Which occupied and virtual blocks of T1 and T2 matter: 10 electrons in 8 orbitals of carbonyl fluoride with its O–C bond stretched to 2.20 Å

Carbonyl fluoride (CF₂O, SMILES O=C(F)F, with its heavy atoms numbered from the left), with its O–C bond stretched from 1.16 to 2.20 Å. It lies in the yz plane. Bond lengths in Å: C–F3 1.32. We keep 10 electrons in 8 localized RHF/6-31G orbitals, and freeze the other 22. Filled in the mean field: 1 = σ(C–F3), 2 = sp(C), 3 = s(O), 4 = py(O), 5 = px(O). Empty: 6 = px(C), 7 = σ*(C–F3), 8 = pz(O).

H = Σ h_pq E_pq + ½ Σ (pq|rs)(E_pq E_rs − δ_qr E_ps), where E_pq = a_p†a_q + b_p†b_q, and a and b annihilate up and down electrons. Our bounds are for this finite model, defined by these rounded integrals, with h_pq = h_qp, (pq|rs) = (qp|rs) = (rs|pq) and all others zero. Repulsion integrals under 8 were replaced by their mean field. All energies are in millihartree.
h11 = −4196, h22 = −3963, h33 = −5742, h44 = −5066, h55 = −5062, h66 = −3251, h77 = −3005, h88 = −5058, h12 = −119, h13 = 10, h14 = 3, h17 = −134, h18 = −108, h23 = −84, h27 = 8, h28 = 355, h37 = −46, h38 = 157, h47 = −89, h56 = 137, h78 = −43
(11|11) = 929, (11|22) = 409, (11|33) = 189, (11|44) = 189, (11|55) = 189, (11|66) = 491, (11|77) = 716, (11|88) = 219, (22|22) = 655, (22|33) = 314, (22|44) = 308, (22|55) = 308, (22|66) = 532, (22|77) = 482, (22|88) = 362, (33|33) = 797, (33|44) = 764, (33|55) = 763, (33|66) = 227, (33|77) = 210, (33|88) = 746, (44|44) = 790, (44|55) = 710, (44|66) = 225, (44|77) = 210, (44|88) = 696, (55|55) = 787, (55|66) = 227, (55|77) = 209, (55|88) = 695, (66|66) = 580, (66|77) = 527, (66|88) = 265, (77|77) = 655, (77|88) = 246, (88|88) = 760
(12|12) = 12, (16|16) = 16, (17|17) = 182, (23|23) = 10, (26|26) = 80, (27|27) = 47, (28|28) = 58, (34|34) = 156, (35|35) = 155, (38|38) = 148, (45|45) = 39, (48|48) = 38, (58|58) = 38, (67|67) = 34
(11|12) = 16, (11|17) = −144, (11|18) = −31, (11|27) = 66, (11|28) = 64, (11|37) = −8, (11|38) = −25, (11|47) = −10, (11|56) = 16, (11|78) = 24, (22|17) = 90, (22|27) = −34, (22|28) = 92, (22|38) = −54, (22|56) = 14, (22|78) = −12, (33|12) = −9, (33|17) = 20, (33|18) = 25, (33|27) = −15, (33|28) = −112, (33|37) = 13, (33|47) = 23, (33|56) = −42, (44|12) = −8, (44|17) = 19, (44|18) = 22, (44|27) = −15, (44|28) = −101, (44|37) = 12, (44|47) = 24, (44|56) = −38, (55|12) = −8, (55|17) = 20, (55|18) = 22, (55|27) = −15, (55|28) = −101, (55|37) = 12, (55|47) = 20, (55|56) = −44, (66|12) = 14, (66|17) = 68, (66|18) = −8, (66|28) = 88, (66|38) = −34, (66|56) = 20, (77|12) = 13, (77|17) = −28, (77|18) = −21, (77|27) = 29, (77|28) = 79, (77|38) = −31, (77|47) = −9, (77|56) = 17, (77|78) = 8, (88|12) = −9, (88|17) = 28, (88|18) = 24, (88|27) = −18, (88|28) = −101, (88|37) = 11, (88|38) = −14, (88|47) = 18, (88|56) = −34, (88|78) = −9
(12|17) = 16, (12|27) = 20, (16|26) = 16, (16|67) = 16, (17|18) = 12, (17|27) = −15, (17|28) = 20, (17|78) = −13, (23|38) = −35, (24|48) = −10, (25|26) = 8, (25|58) = −9, (26|35) = 8, (26|67) = 23, (26|68) = 23, (27|78) = 14, (28|56) = 13, (35|36) = −13

We want the energy E of the lowest singlet to within 1, using only some blocks of the three-index conditions. A block takes each factor from one class of the mean field's orbitals: occupied (o), {1,2,3,4,5}; virtual (v), {6,7,8}. The variational 2-RDM (two-electron reduced density matrix) lower bound, or bootstrap, is a semidefinite program. Its unknowns are the one- and two-body moments (expectation values), and it minimizes ⟨H⟩ under conditions that the true state meets. The moments that it finds, the minimizer, need not be those of any state. They can be taken real, and averaged over spin rotations and the changes of orbitals' signs that leave H unchanged. We start with the sum rules ⟨N⟩ = 10, ⟨E_pq N⟩ = 10⟨E_pq⟩ and ⟨S²⟩ = 0, and with ⟨O†O⟩ ≥ 0 for every O that removes two electrons (the P condition), adds two (Q) or moves one (G). At each step we try further conditions, shortlist them, and from that list keep the cheapest that meets the target, or else the cheapest that gains at least half as much as the best. A new block can be a matrix of its own, or share one with other blocks, which adds the entries between them. If it joins the last matrix that we kept, we count only the rise in cost.

For orbital 1, say, α1 = a1†a1, β1 = b1†b1, α1′ = 1 − α1, n1 = E11, m1 = 2 − n1, S1 is its spin, and z1 projects on zero occupation. A configuration lists the number of electrons in each orbital. The upper bound comes from a trial state, here the lowest singlet eigenvector, at −28339.04. Its main configurations, with their weights rounded down, are 22222000 53.4%, 21221101 27.5%, 22221100 12.0%, 22220002 1.4%, 22202002 1.3%, 12221101 1.0%. Numbers are computed in floating point unless they are called proved. Proved bounds are rounded outwards. Unproved energies and gains can be off by 1 in their last digit, as we round them so that they add up. Working uses the printed numbers, an expectation value given without working uses the unrounded moments, and a 0 may be a small number rounded.

Step 1. P, Q and G give −28358.26, which leaves a gap of 19.22. We show a few of the moments, rounded, in units of 10⁻³. We mostly pick ones that differ a lot from the trial state's, or that a test below depends on.
moment | meaning | trial state | minimizer
m1n6 | holes in σ(C–F3) times electrons in px(C) | 16 | 41
m1n7 | holes in σ(C–F3) times electrons in σ*(C–F3) | 23 | 36
m2n8 | holes in sp(C) times electrons in pz(O) | 308 | 435
m5n6 | holes in px(O) times electrons in px(C) | 418 | 486
n6n8 | electrons in px(C) times electrons in pz(O) | 300 | 413
E82 | an electron from sp(C) to pz(O) | −289 | −342
E82² | a pair from sp(C) to pz(O) | −95 | −252
Against the trial state, the minimizer changes the terms of H that move no electrons by +16.3. Among the others, it saves most on moving a pair from sp(C) to pz(O) (−9.1), then an electron from sp(C) to pz(O) (−8.8), then a pair from σ(C–F3) to σ*(C–F3) (−5.9).
With K = n6 + n7 + n8 electrons excited, ⟨K(K − 1)⟩/⟨K⟩ would be 1 for double excitations alone. It is 0.89 in the trial state and 1.19 in the minimizer, whose excitations come in larger bunches.

To find the numbered tests, we scan thousands of simple three-index inequalities at the minimizer, and pick a few that it breaks, favouring short ones with a large estimated gain.

Erdahl's T2 condition is ⟨O†O + OO†⟩ ≥ 0 for any sum O of products of a creator followed by two annihilators. The three-body terms cancel.
(1) This tests the amplitude for moving a pair from px(O) to pz(O) with the T2 operators u = b8†a5a6, v = b8†a2a8 and w = b5†a6a8, writing (u,v) for ⟨u†v + vu†⟩.
(u,u) = ⟨α5α6β8′ + α5′α6′β8⟩ = ⟨α6 − α5′α6 + α5′β8 − α6β8⟩ = 227 − 218 + 121 − 135 = −5, which is already impossible
(v,v) = ⟨α2α8β8′ + α2′α8′β8⟩ = ⟨α8 − α2′α8 + α2′β8 − α8β8⟩ = 210 − 164 + 54 − 64 = 36
(w,w) = ⟨β5′α6α8 + β5α6′α8′⟩ = ⟨1 − β5′ − α6 − α8 + β5′α6 + β5′α8 + α6α8⟩ = 1000 − 240 − 227 − 210 + 25 + 121 + 72 = 541
(u,v) = ⟨a2†a8†a6a5⟩ = −4
(u,w) = ⟨a8†b8†b5a5⟩ = −96
(v,w) = ⟨−a6†b8†b5a2⟩ = 91
For O = 6u − 2v + w, (O,O) = 36(−5) + 4(36) + 541 − 24(−4) + 12(−96) − 4(91) = −915, which is impossible. The trial state gives 552.

T1 is like T2, but for products of three annihilators.
(2) This tests the amplitude for moving an electron from σ(C–F3) to sp(C) with the T1 operators u = a1a6b7 and v = a2a6b7.
(u,u) = ⟨α1α6β7 + α1′α6′β7′⟩ = ⟨α1′ − α1′α6 − α1′β7 + α6β7⟩ = 15 − 9 − 9 + 3 = 0
(v,v) = ⟨α2α6β7 + α2′α6′β7′⟩ = ⟨α2′ − α2′α6 − α2′β7 + α6β7⟩ = 166 − 67 − 6 + 3 = 96
(u,v) = ⟨−a2†a1 + a2†a1α6 + a2†a1β7⟩ = −30 + 7 + 0 = −23
For O = 4u + v, (O,O) = 16(0) + 96 + 8(−23) = −88, which is impossible. The trial state gives 15.9.

A condition's cost is its number of Lagrange multipliers: one for an equation or inequality, and r(r + 1)/2 for each spin block with r rows, which makes 6304 for P, Q and G. Its least eigenvalue is that of its matrix at the current minimizer, in the moments' units, with a row for each distinct product of operators. Its gain is the rise in the bound when we add it and solve again.
condition | cost | least eigenvalue | gain
T1 on ooo | 875 | 511 | 0.00
T1 on oov | 3315 | −21 | 0.66
T1 on ovv | 1155 | −21 | 4.27
T1 on vvv | 37 | 548 | 0.00
T2 on o†oo | 9150 | −14 | 0.42
T2 on o†ov | 14175 | −23 | 3.32
T2 on o†vv | 1155 | 535 | 0.00
T2 on v†oo | 3315 | 522 | 0.00
T2 on v†ov | 5130 | −18 | 1.21
T2 on v†vv | 423 | −3.6 | 0.20
We keep T1 on ovv, and the gap falls to 14.95.

Step 2.
moment | meaning | trial state | minimizer
n8 | electrons in pz(O) | 371 | 436
m2n8 | holes in sp(C) times electrons in pz(O) | 308 | 412
n6n8 | electrons in px(C) times electrons in pz(O) | 300 | 397
E82 | an electron from sp(C) to pz(O) | −289 | −335
E84² | a pair from py(O) to pz(O) | −178 | −211
⟨K(K − 1)⟩/⟨K⟩ is 1.10, against 0.89 in the trial state.

(3) This tests the amplitude for moving a pair from py(O) to pz(O) with the T1 operators u = a2a8b8, v = a2a4b4 and w = a2a5b5.
(u,u) = ⟨α2α8β8 + α2′α8′β8′⟩ = ⟨α2′ − α2′α8 − α2′β8 + α8β8⟩ = 171 − 164 − 42 + 44 = 9
(v,v) = ⟨α2α4β4 + α2′α4′β4′⟩ = ⟨1 − α2′ − α4′ − β4′ + α2′α4′ + α2′β4′ + α4′β4′⟩ = 1000 − 171 − 27 − 27 + 8 + 11 + 20 = 814
(w,w) = ⟨α2α5β5 + α2′α5′β5′⟩ = ⟨1 − α2′ − α5′ − β5′ + α2′α5′ + α2′β5′ + α5′β5′⟩ = 1000 − 171 − 241 − 241 + 49 + 119 + 16 = 531
(u,v) = ⟨a8†b8†b4a4⟩ = −106
(u,w) = ⟨a8†b8†b5a5⟩ = −83
(v,w) = ⟨a5†b5†b4a4⟩ = 14
For O = 7u + v + w, (O,O) = 49(9) + 814 + 531 + 14(−106) + 14(−83) + 2(14) = −832, which is impossible. The trial state gives 706.

(4) This tests the amplitude for moving a pair from px(O) to pz(O) with the T2 operators u = b8†a5a6 and v = b5†a6a8.
(u,u) = ⟨α5α6β8′ + α5′α6′β8⟩ = ⟨α6 − α5′α6 + α5′β8 − α6β8⟩ = 230 − 214 + 116 − 139 = −7, which is already impossible
(v,v) = ⟨β5′α6α8 + β5α6′α8′⟩ = ⟨1 − β5′ − α6 − α8 + β5′α6 + β5′α8 + α6α8⟩ = 1000 − 241 − 230 − 218 + 27 + 116 + 60 = 514
(u,v) = ⟨a8†b8†b5a5⟩ = −83
For O = 8u + v, (O,O) = 64(−7) + 514 + 16(−83) = −1262, which is impossible. The trial state gives 392.

From here on we list a block on its own only if its least eigenvalue is negative, and among the six lowest for single blocks. We try only a few shared matrices: up to five that add a block to the last matrix that we kept and, from step 3, up to two that pair new blocks of the other type, T1 or T2. Where there are more to choose from, we compare their least eigenvalues, and favour low ones. We solve with 12 conditions, and list 7.
condition | cost | least eigenvalue | gain
T1 on oov | 3315 | −4.1 | 0.59
T2 on o†oo | 9150 | −1.0 | 0.15
T2 on o†ov | 14175 | −7.2 | 0.74
T2 on v†ov | 5130 | −11 | 0.50
T1 on ovv and ooo in one matrix | 2825 | −21 | 1.91
T1 on ovv and oov in one matrix | 7140 | −8.1 | 3.20
T1 on ovv and vvv in one matrix | 412 | −11 | 0.92
We keep T1 on ovv and ooo in one matrix, and the gap falls to 13.04.

Step 3. The unit is now 10⁻⁴.
moment | meaning | trial state | minimizer
m4 | holes in py(O) | 286 | 584
n8 | electrons in pz(O) | 3711 | 4387
m2n7 | holes in sp(C) times electrons in σ*(C–F3) | 70 | 224
S2·S7 | spin correlation of sp(C) and σ*(C–F3) | 0 | 22
E82 | an electron from sp(C) to pz(O) | −2886 | −3315
⟨K(K − 1)⟩/⟨K⟩ is 1.05, against 0.89 in the trial state.

(5) This tests the spins and occupations of sp(C) and σ*(C–F3) with the T2 operators u = b7†b2a7, v = α7a2 and w = β7a2.
(u,u) = ⟨β2α7β7′ + β2′α7′β7⟩ = ⟨α7 − β2′α7 + β2′β7 − α7β7⟩ = 95 − 63 + 49 − 85 = −4, which is already impossible
(v,v) = ⟨α2α7 + α2′α7⟩ = ⟨α7⟩ = 95
(w,w) = ⟨α2β7 + α2′β7⟩ = ⟨β7⟩ = 95
(u,v) = ⟨−a2†b7†b2a7⟩ = 15
(u,w) = ⟨a2†b7†b2a7⟩ = −15
(v,w) = ⟨α7β7⟩ = 85
For O = 2u − v + w, (O,O) = 4(−4) + 95 + 95 − 4(15) + 4(−15) − 2(85) = −116, which is impossible. The trial state gives 59.

(6) This tests the spins and occupations of σ(C–F3), sp(C) and σ*(C–F3) with the T1 operators u = a1b2a7, v = a1a2b7 and w = a1a6b6.
(u,u) = ⟨α1β2α7 + α1′β2′α7′⟩ = ⟨α7 + α1′β2′ − α1′α7 − β2′α7⟩ = 95 + 38 − 81 − 63 = −11, which is already impossible
(v,v) = ⟨α1α2β7 + α1′α2′β7′⟩ = ⟨β7 + α1′α2′ − α1′β7 − α2′β7⟩ = 95 + 40 − 76 − 63 = −4, which is already impossible
(w,w) = ⟨α1α6β6 + α1′α6′β6′⟩ = ⟨α1′ − α1′α6 − α1′β6 + α6β6⟩ = 148 − 71 − 88 + 109 = 98
(u,v) = ⟨−a2†b7†b2a7⟩ = 15
(u,w) = ⟨−a6†b6†b2a7⟩ = 14
(v,w) = ⟨a6†b6†b7a2⟩ = −14
For O = 3u − 2v − w, (O,O) = 9(−11) + 4(−4) + 98 − 12(15) − 6(14) + 4(−14) = −337, which is impossible. The trial state gives 129.

We solve with 12 conditions, and list 8.
condition | cost | least eigenvalue | gain
T1 on oov | 3315 | −43 | 0.54
T2 on o†oo | 9150 | −8.3 | 0.11
T2 on o†ov | 14175 | −16 | 0.31
T2 on v†ov | 5130 | −29 | 0.36
T1 on ovv, ooo and oov in one matrix | 10440 | −222 | 5.13
T1 on ovv, ooo and vvv in one matrix | 742 | −178 | 1.72
T2 on v†oo and v†ov in one matrix | 16545 | −220 | 1.62
T2 on o†ov and o†vv in one matrix | 23205 | −185 | 1.59
We keep T1 on ovv, ooo and oov in one matrix, and the gap falls to 7.91.

Step 4. The unit is now 10⁻⁵.
moment | meaning | trial state | minimizer
m4 | holes in py(O) | 2863 | 6593
n8 | electrons in pz(O) | 37114 | 42587
z3 | s(O) empty | 220 | 236
S3·S8 | spin correlation of s(O) and pz(O) | −138 | −204
E82 | an electron from sp(C) to pz(O) | −28862 | −32188
Against the trial state, the minimizer changes the terms of H that move no electrons by +13.2. Among the others, it saves most on moving an electron from sp(C) to pz(O) (−8.5), then a pair from sp(C) to pz(O) (−3.4).
⟨K(K − 1)⟩/⟨K⟩ is 1.03, against 0.89 in the trial state.

(7) This tests the amplitude for moving two electrons from px(O) and px(C) to s(O) and pz(O) with the T2 operators u = b3†a3a8, v = b2†a3a8 and w = b3†a5a6.
(u,u) = ⟨α3β3′α8 + α3′β3α8′⟩ = ⟨α3′ − α3′β3′ − α3′α8 + β3′α8⟩ = 361 − 236 − 351 + 215 = −11, which is already impossible
(v,v) = ⟨β2′α3α8 + β2α3′α8′⟩ = ⟨α3′ − β2′α3′ + β2′α8 − α3′α8⟩ = 361 − 61 + 3674 − 351 = 3623
(w,w) = ⟨β3′α5α6 + β3α5′α6′⟩ = ⟨α5′ − β3′α5′ + β3′α6 − α5′α6⟩ = 22658 − 63 + 122 − 19897 = 2820
(u,v) = ⟨b3†b2α3′ − b3†b2α8⟩ = 43 − 147 = −104
(u,w) = ⟨a3†a8†a6a5⟩ = 117
(v,w) = 0
For O = 20u + v − w, (O,O) = 400(−11) + 3623 + 2820 + 40(−104) − 40(117) − 2(0) = −6797, which is impossible. The trial state gives 2216.

We solve with 10 conditions, and list 6.
condition | cost | least eigenvalue | gain
T2 on o†oo | 9150 | −50 | 0.05
T2 on o†ov | 14175 | −116 | 0.12
T2 on v†ov | 5130 | −2.0 | 0.00
T1 on ovv, ooo, oov and vvv in one matrix | 1372 | −629 | 1.31
T2 on o†oo and o†ov in one matrix | 45825 | −402 | 0.69
T2 on o†ov and v†ov in one matrix | 36180 | −332 | 0.41
The last addition has cut the gain of T2 on v†ov from 0.36 to 0.00. We keep T1 on ovv, ooo, oov and vvv in one matrix, and the gap falls to 6.60.

Step 5.
moment | meaning | trial state | minimizer
m4 | holes in py(O) | 2863 | 5206
n8 | electrons in pz(O) | 37114 | 41571
z3 | s(O) empty | 220 | 252
S3·S8 | spin correlation of s(O) and pz(O) | −138 | −205
E82 | an electron from sp(C) to pz(O) | −28862 | −31504
⟨K(K − 1)⟩/⟨K⟩ is 1.02, against 0.89 in the trial state.

(8) This tests the amplitude for moving two electrons from s(O) and px(C) to px(O) and pz(O) with the T2 operators u = b3†a3a8, v = b3†a3a7 and w = b5†a3a6.
(u,u) = ⟨α3β3′α8 + α3′β3α8′⟩ = ⟨α3′ − α3′β3′ − α3′α8 + β3′α8⟩ = 382 − 252 − 373 + 236 = −7, which is already impossible
(v,v) = ⟨α3β3′α7 + α3′β3α7′⟩ = ⟨α3′ − α3′β3′ − α3′α7 + β3′α7⟩ = 382 − 252 − 74 + 70 = 126
(w,w) = ⟨α3β5′α6 + α3′β5α6′⟩ = ⟨α3′ − α3′β5′ − α3′α6 + β5′α6⟩ = 382 − 66 − 119 + 2013 = 2210
(u,v) = ⟨−a8†a7α3′ + a8†a7β3′⟩ = −31 + 6 = −25
(u,w) = ⟨−a8†b5†b3a6⟩ = −142
(v,w) = ⟨−a7†b5†b3a6⟩ = −22
For O = 14u + 2v + w, (O,O) = 196(−7) + 4(126) + 2210 + 56(−25) + 28(−142) + 4(−22) = −4122, which is impossible. The trial state gives 2197.

We solve with 8 conditions, and list 4.
condition | cost | least eigenvalue | gain
T2 on o†oo | 9150 | −51 | 0.03
T2 on o†ov | 14175 | −31 | 0.10
T2 on o†oo and o†ov in one matrix | 45825 | −240 | 0.61
T2 on o†ov and v†ov in one matrix | 36180 | −206 | 0.28
We keep T2 on o†oo and o†ov in one matrix, and the gap falls to 5.99.

Step 6. The unit is now 10⁻⁴.
moment | meaning | trial state | minimizer
m4 | holes in py(O) | 286 | 549
n8 | electrons in pz(O) | 3711 | 4137
m4n8 | holes in py(O) times electrons in pz(O) | 567 | 990
E82 | an electron from sp(C) to pz(O) | −2886 | −3141
E82² | a pair from sp(C) to pz(O) | −946 | −1413

We solve with 8 conditions, and list 4.
condition | cost | least eigenvalue | gain
T2 on o†oo, o†ov and o†vv in one matrix | 15405 | −24 | 0.17
T2 on o†oo, o†ov and v†oo in one matrix | 27690 | −46 | 0.33
T2 on o†oo, o†ov and v†ov in one matrix | 35505 | −45 | 1.37
T2 on o†oo, o†ov and v†vv in one matrix | 8973 | −8.0 | 0.24
We keep T2 on o†oo, o†ov and v†ov in one matrix, and the gap falls to 4.62.

Step 7.
moment | meaning | trial state | minimizer
m4 | holes in py(O) | 286 | 420
n8 | electrons in pz(O) | 3711 | 3972
S2·S8 | spin correlation of sp(C) and pz(O) | −1653 | −1787
E21 | an electron from σ(C–F3) to sp(C) | 579 | 641
E82 | an electron from sp(C) to pz(O) | −2886 | −3072
Against the trial state, the minimizer changes the terms of H that move no electrons by +13.4. Among the others, it saves most on moving an electron from sp(C) to pz(O) (−8.6).

We solve with 6 conditions, and list 3.
condition | cost | least eigenvalue | gain
T2 on o†oo, o†ov, v†ov and o†vv in one matrix | 20130 | −13 | 1.00
T2 on o†oo, o†ov, v†ov and v†oo in one matrix | 35790 | −27 | 0.96
T2 on o†oo, o†ov, v†ov and v†vv in one matrix | 11808 | −6.6 | 0.62
We keep T2 on o†oo, o†ov, v†ov and v†vv in one matrix, and the gap falls to 4.00.

We stop here, at our limit of seven steps.

T2′ extends T2 by letting each of its two squares add its own single annihilators, on any of the same orbitals, to O.
These seven additions cost 108930, and fall short of the target. Leaving out each matrix in turn would lose 1.38 and 2.60. For comparison, P, Q and G would leave 6.60 with all of T1 at a cost of 15792, or 1.39 with all of T2′ at a cost of 164856.

For the conditions that we kept, the Lagrange multipliers write H as a constant plus terms with nonnegative expectation values (a sum-of-squares certificate, too long to print). Rounding them and the trial state, checking in exact arithmetic and rounding the result outwards proves −28343.04 ≤ E ≤ −28339.04.
Evaluating the certificate in the trial state shows where the remaining gap is, rounded so as to add up: 0.19 in P, 0.32 in Q, 1.24 in G, 1.02 in T1 on ovv, ooo, oov and vvv in one matrix and 1.23 in T2 on o†oo, o†ov, v†ov and v†vv in one matrix.